Lehmann's and Ritz's bounds from two functions for a hindered plane rotor

(a) A plane rotor has H = −d²/dθ² + V with V = −(1/10) cos θ + (1/5) cos 2θ, on 2π-periodic functions and in units of its rotational constant. E₀ < E₁ < … are its levels among states odd in θ. Enclose E₀ and E₁ with 2 × 2 matrices.
(b) As in (a), with V = −cos θ + (1/5) cos 2θ.

Bounds, including those on roots, are rounded outwards (lower ones down, upper ones up). Percentage gaps come from the rounded numbers as printed.

(a) Writing ψ = f(θ) sin θ turns H into −∇² + V on f, where ∇²f = f″ + 2f′ cot θ, with weight sin²θ, and V gains the constant 1. With c = cos θ ∈ [−1, 1] and the constant 1 included, V = 2c²/5 − c/10 + 4/5.

Without V, level n is n(n + 2). Since
  V − 3/4 = 2c²/5 − c/10 + 1/20 = (2/5)(c − 1/8)² + 7/160 ≥ 0
min–max gives E₂ ≥ 8 + 3/4 = 35/4.

Put K = H − 35/4, and take χ₁ = 1 and χ₂ = c. Then Kχ₁ = 2c²/5 − c/10 − 159/20 and Kχ₂ = 2c³/5 − c²/10 − 99c/20. Averaging over the normalized measure, ⟨cⁿ⁺²⟩/⟨cⁿ⟩ = (n + 1)/(n + 4) and odd moments vanish, so ⟨c²⟩ = 1/4, ⟨c⁴⟩ = 1/8 and ⟨c⁶⟩ = 5/64. Then
  A₁₁ = (χ₁, Kχ₁) = ⟨2c²/5 − c/10 − 159/20⟩ = 1/10 − 159/20 = −157/20
  A₁₂ = (χ₁, Kχ₂) = ⟨2c³/5 − c²/10 − 99c/20⟩ = −1/40
  A₂₂ = (χ₂, Kχ₂) = ⟨2c⁴/5 − c³/10 − 99c²/20⟩ = 1/20 − 99/80 = −19/16
  B₁₁ = (Kχ₁, Kχ₁) = ⟨4c⁴/25 − 2c³/25 − 127c²/20 + 159c/100 + 25281/400⟩ = 1/50 − 127/80 + 25281/400 = 12327/200
  B₁₂ = (Kχ₁, Kχ₂) = ⟨4c⁵/25 − 2c⁴/25 − 103c³/20 + 129c²/100 + 15741c/400⟩ = −1/100 + 129/400 = 5/16
  B₂₂ = (Kχ₂, Kχ₂) = ⟨4c⁶/25 − 2c⁵/25 − 79c⁴/20 + 99c³/100 + 9801c²/400⟩ = 1/80 − 79/160 + 9801/1600 = 9031/1600
and the overlaps are S = [[1, 0], [0, 1/4]]. A is negative definite, with determinant 7457/800.

Write E = 35/4 − s. Ritz's det(A + sS) = 0 is 200s² − 2520s + 7457 = 0, with roots of at least 7.8508 and 4.74919. Lehmann's det(B + sA) = 0 is 2982800s² − 37594970s + 111293887 = 0, with roots of at most 7.85206 and 4.75186. The latter is Ritz's method for 1/K on the vectors Kχ, and gives lower bounds on E₀ and E₁, since K has no third negative level.

So 0.89794 ≤ E₀ ≤ 0.89920 and 3.99814 ≤ E₁ ≤ 4.00081, gaps of 0.041% and 0.086% of the numerical spacing. The uncertified numerical values are 0.897979 and 3.999449.

(b) With c = cos θ ∈ [−1, 1] and the constant 1 included, V = 2c²/5 − c + 4/5.

Without V, level n is n(n + 2). Since
  V − 1/5 = 2c²/5 − c + 3/5 = (1 − c)(3/5 − 2c/5) ≥ 0
min–max gives E₂ ≥ 8 + 1/5 = 41/5.

Put K = H − 41/5, and take χ₁ = 1 and χ₂ = c. Then Kχ₁ = 2c²/5 − c − 37/5 and Kχ₂ = 2c³/5 − c² − 22c/5. Averaging over the normalized measure, ⟨cⁿ⁺²⟩/⟨cⁿ⟩ = (n + 1)/(n + 4) and odd moments vanish, so ⟨c²⟩ = 1/4, ⟨c⁴⟩ = 1/8 and ⟨c⁶⟩ = 5/64. Then
  A₁₁ = (χ₁, Kχ₁) = ⟨2c²/5 − c − 37/5⟩ = 1/10 − 37/5 = −73/10
  A₁₂ = (χ₁, Kχ₂) = ⟨2c³/5 − c² − 22c/5⟩ = −1/4
  A₂₂ = (χ₂, Kχ₂) = ⟨2c⁴/5 − c³ − 22c²/5⟩ = 1/20 − 11/10 = −21/20
  B₁₁ = (Kχ₁, Kχ₁) = ⟨4c⁴/25 − 4c³/5 − 123c²/25 + 74c/5 + 1369/25⟩ = 1/50 − 123/100 + 1369/25 = 1071/20
  B₁₂ = (Kχ₁, Kχ₂) = ⟨4c⁵/25 − 4c⁴/5 − 93c³/25 + 59c²/5 + 814c/25⟩ = −1/10 + 59/20 = 57/20
  B₂₂ = (Kχ₂, Kχ₂) = ⟨4c⁶/25 − 4c⁵/5 − 63c⁴/25 + 44c³/5 + 484c²/25⟩ = 1/80 − 63/200 + 121/25 = 363/80
and the overlaps are S = [[1, 0], [0, 1/4]]. A is negative definite, with determinant 3041/400.

Write E = 41/5 − s. Ritz's det(A + sS) = 0 is 100s² − 1150s + 3041 = 0, with roots of at least 7.378649 and 4.12135. Lehmann's det(B + sA) = 0 is 12164s² − 140682s + 375777 = 0, with roots of at most 7.378744 and 4.186696.

So 0.821256 ≤ E₀ ≤ 0.821351 and 4.013304 ≤ E₁ ≤ 4.078650, gaps of 0.0030% and 2.0% of the numerical spacing. The uncertified numerical values are 0.8212767 and 4.0262690.